A one-dimensional cluster ABCD with contact forces

The real line holds one particle A of mass 1, one particle B of mass 1, one particle C of mass 2 and one particle D of mass 2. H = Σpᵢ²/2mᵢ + Σgᵢⱼδ(xᵢ − xⱼ) over six pairs (ħ = 1), where g(AB) = −4, g(AC) = 0, g(AD) = −1, g(BC) = −1, g(BD) = 0 and g(CD) = −1. Is ABCD stable, and where is the bottom E of its spectrum?

Decimal bounds, including those on the margin of stability, are rounded outwards (lower ones down, upper ones up). Percentages come from the printed bounds.

A pair of reduced mass μ has the cusp exp(−κ|x|), with κ = −μg: κ(AB) = 4 × 1/2 = 2, κ(AC) = 0 × 2/3 = 0, κ(AD) = 1 × 2/3 = 2/3, κ(BC) = 1 × 2/3 = 2/3, κ(BD) = 0 × 2/3 = 0 and κ(CD) = 1 × 1 = 1. So AB is bound at −½ × 2 × 4 = −4, AD is bound at −½ × 2/3 × 1 = −1/3, BC is bound at −½ × 2/3 × 1 = −1/3 and CD is bound at −½ × 1 × 1 = −1/2.

Hall–Post: the internal kinetic energy is the sum of the pairs' relative ones with weights (mᵢ + mⱼ)/6, and each weight divides that pair's energy. That gives E ≥ −4/(1/3) − (1/3)/(1/2) − (1/3)/(1/2) − (1/2)/(2/3) = −169/12 ≥ −14.0834.

Barta: E is at least the least Hψ/ψ of any positive ψ. The product ψ of the six cusps cancels every δ, and decays in each gap at the rate a = Σκ of the pairs spanning it. With vᵢ = −∂ᵢ ln ψ/mᵢ, the twelve orderings up to reflection have
ordering | a | v | Hψ/ψ = −Σ½mv² | probability
ABCD | 8/3, 4/3, 5/3 | −8/3, 4/3, −1/6, 5/6 | −31/6 | 0.1393
ABDC | 8/3, 4/3, 5/3 | −8/3, 4/3, −1/6, 5/6 | −31/6 | 0.1393
ACBD | 8/3, 13/3, 5/3 | −8/3, −5/6, 8/3, 5/6 | −17/2 | 0.0429
ACDB | 8/3, 13/3, 8/3 | −8/3, −5/6, 5/6, 8/3 | −17/2 | 0.0268
ADBC | 8/3, 3, 5/3 | −8/3, −1/6, 4/3, 5/6 | −31/6 | 0.0619
ADCB | 8/3, 3, 8/3 | −8/3, −1/6, 1/6, 8/3 | −43/6 | 0.0387
BACD | 8/3, 4/3, 5/3 | −8/3, 4/3, −1/6, 5/6 | −31/6 | 0.1393
BADC | 8/3, 4/3, 5/3 | −8/3, 4/3, −1/6, 5/6 | −31/6 | 0.1393
BCAD | 8/3, 3, 5/3 | −8/3, −1/6, 4/3, 5/6 | −31/6 | 0.0619
BDAC | 8/3, 13/3, 5/3 | −8/3, −5/6, 8/3, 5/6 | −17/2 | 0.0429
CABD | 5/3, 13/3, 5/3 | −5/6, −8/3, 8/3, 5/6 | −17/2 | 0.0686
CBAD | 5/3, 3, 5/3 | −5/6, −4/3, 4/3, 5/6 | −19/6 | 0.0991
The least value, in ACBD, ACDB, BDAC and CABD, proves E ≥ −17/2 = −8.5000. The probabilities go as 1/Πa, and averaging with their unrounded values gives E ≤ −10949/1938 ≤ −5.6496.

The v need not be a gradient. Squaring ∂ᵢ + mᵢvᵢ proves E ≥ −max Σ½mv² whenever the separation speeds of two neighbours, before and after their exchange, add up to at least −2g: 8 for AB, 0 for AC, 2 for AD, 2 for BC, 0 for BD and 2 for CD. The optimum rounds to this, with v reversed and negated in mirror images.
ordering | v | Σ½mv²
ABCD | −2.97, 0.95, 0.03, 0.98 | 5.823
ABDC | −2.9, 1.18, −0.1, 0.95 | 5.8137
ACBD | −2.17, −0.75, 2.17, 0.74 | 5.819
ACDB | −2.17, −0.74, 0.74, 2.17 | 5.8041
ADBC | −2.88, −0.15, 1.13, 1.01 | 5.82825
ADCB | −2.38, −0.26, 0.26, 2.38 | 5.7996
BACD | −2.9, 1.18, −0.1, 0.95 | 5.8137
BADC | −2.97, 0.95, 0.03, 0.98 | 5.823
BCAD | −2.88, −0.15, 1.13, 1.01 | 5.82825
BDAC | −2.17, −0.75, 2.17, 0.74 | 5.819
CABD | −0.74, −2.16, 2.17, 0.75 | 5.79735
CBAD | −1.1, −1.83, 1.84, 1.11 | 5.80935
In ABDC, for instance, AB has 4.08 + 3.92 = 8 with BADC, BD has −1.28 + 1.28 = 0 with ADBC and DC has 1.05 + 0.95 = 2 with ABCD. Hence E ≥ −5.82825.

For an upper bound, let the rate in a gap depend freely on the two groups that it separates: a = 2.7 for A–BCD, 2.7 for B–ACD, 1.8 for C–ABD, 1.8 for D–ABC, 1.7 for AB–CD, 4.1 for AC–BD and 3.3 for AD–BC.
ordering | probability | v | Σ½mv² | contacts Σga
ABCD | 0.1270 | −2.7, 1, −0.05, 0.9 | 4.958 | −10.8 − 1.7 − 1.8 = −14.3
ABDC | 0.1270 | −2.7, 1, −0.05, 0.9 | 4.958 | −10.8 − 1.8 = −12.6
ACBD | 0.0527 | −2.7, −0.7, 2.3, 0.9 | 7.590 | −4.1
ACDB | 0.0351 | −2.7, −0.7, 0.7, 2.7 | 8.270 | −4.1
ADBC | 0.0654 | −2.7, −0.3, 1.5, 0.9 | 5.670 | −2.7 − 1.8 = −4.5
ADCB | 0.0436 | −2.7, −0.3, 0.3, 2.7 | 7.470 | −2.7 − 3.3 − 2.7 = −8.7
BACD | 0.1270 | −2.7, 1, −0.05, 0.9 | 4.958 | −10.8 − 1.8 = −12.6
BADC | 0.1270 | −2.7, 1, −0.05, 0.9 | 4.958 | −10.8 − 1.7 − 1.8 = −14.3
BCAD | 0.0654 | −2.7, −0.3, 1.5, 0.9 | 5.670 | −2.7 − 1.8 = −4.5
BDAC | 0.0527 | −2.7, −0.7, 2.3, 0.9 | 7.590 | −4.1
CABD | 0.0790 | −0.9, −2.3, 2.3, 0.9 | 6.910 | −16.4
CBAD | 0.0981 | −0.9, −1.5, 1.5, 0.9 | 3.870 | −1.8 − 13.2 − 1.8 = −16.8
The unrounded entries give E ≤ −5.7192, and sums of 3, 8 and 24 such functions give −5.7290, −5.7501 and −5.7581 (0.62 s).

Against E ≤ −5.7581, relative gaps are 145% for Hall–Post, 48% for Barta and 0.99% for the unrounded v, whose bound is −5.8153 (80 ms). Uncertified, the optimum's multipliers (and the trial state) give probability 0.116 (0.125) to BADC, 0.116 (0.125) to ABCD and 0.119 (0.121) to ABDC, the trial state's three likeliest orderings, while ⟨δ⟩ is 2.05 (2.05) for AB, 0.87 (0.90) for AC, 1.10 (1.04) for AD, 1.10 (1.05) for BC, 0.87 (0.90) for BD and 1.23 (1.23) for CD.

The same bound on the fragments gives thresholds of −9/2 for AB + CD, at least −4.4758 for C + ABD, at least −4.4758 for D + ABC, at least −0.8699 for A + BCD, at least −0.8699 for B + ACD, −2/3 for AD + BC and 0 for AC + BD. So ABCD is stable, by at least 1.2581 and at most 1.3153, against AB + CD.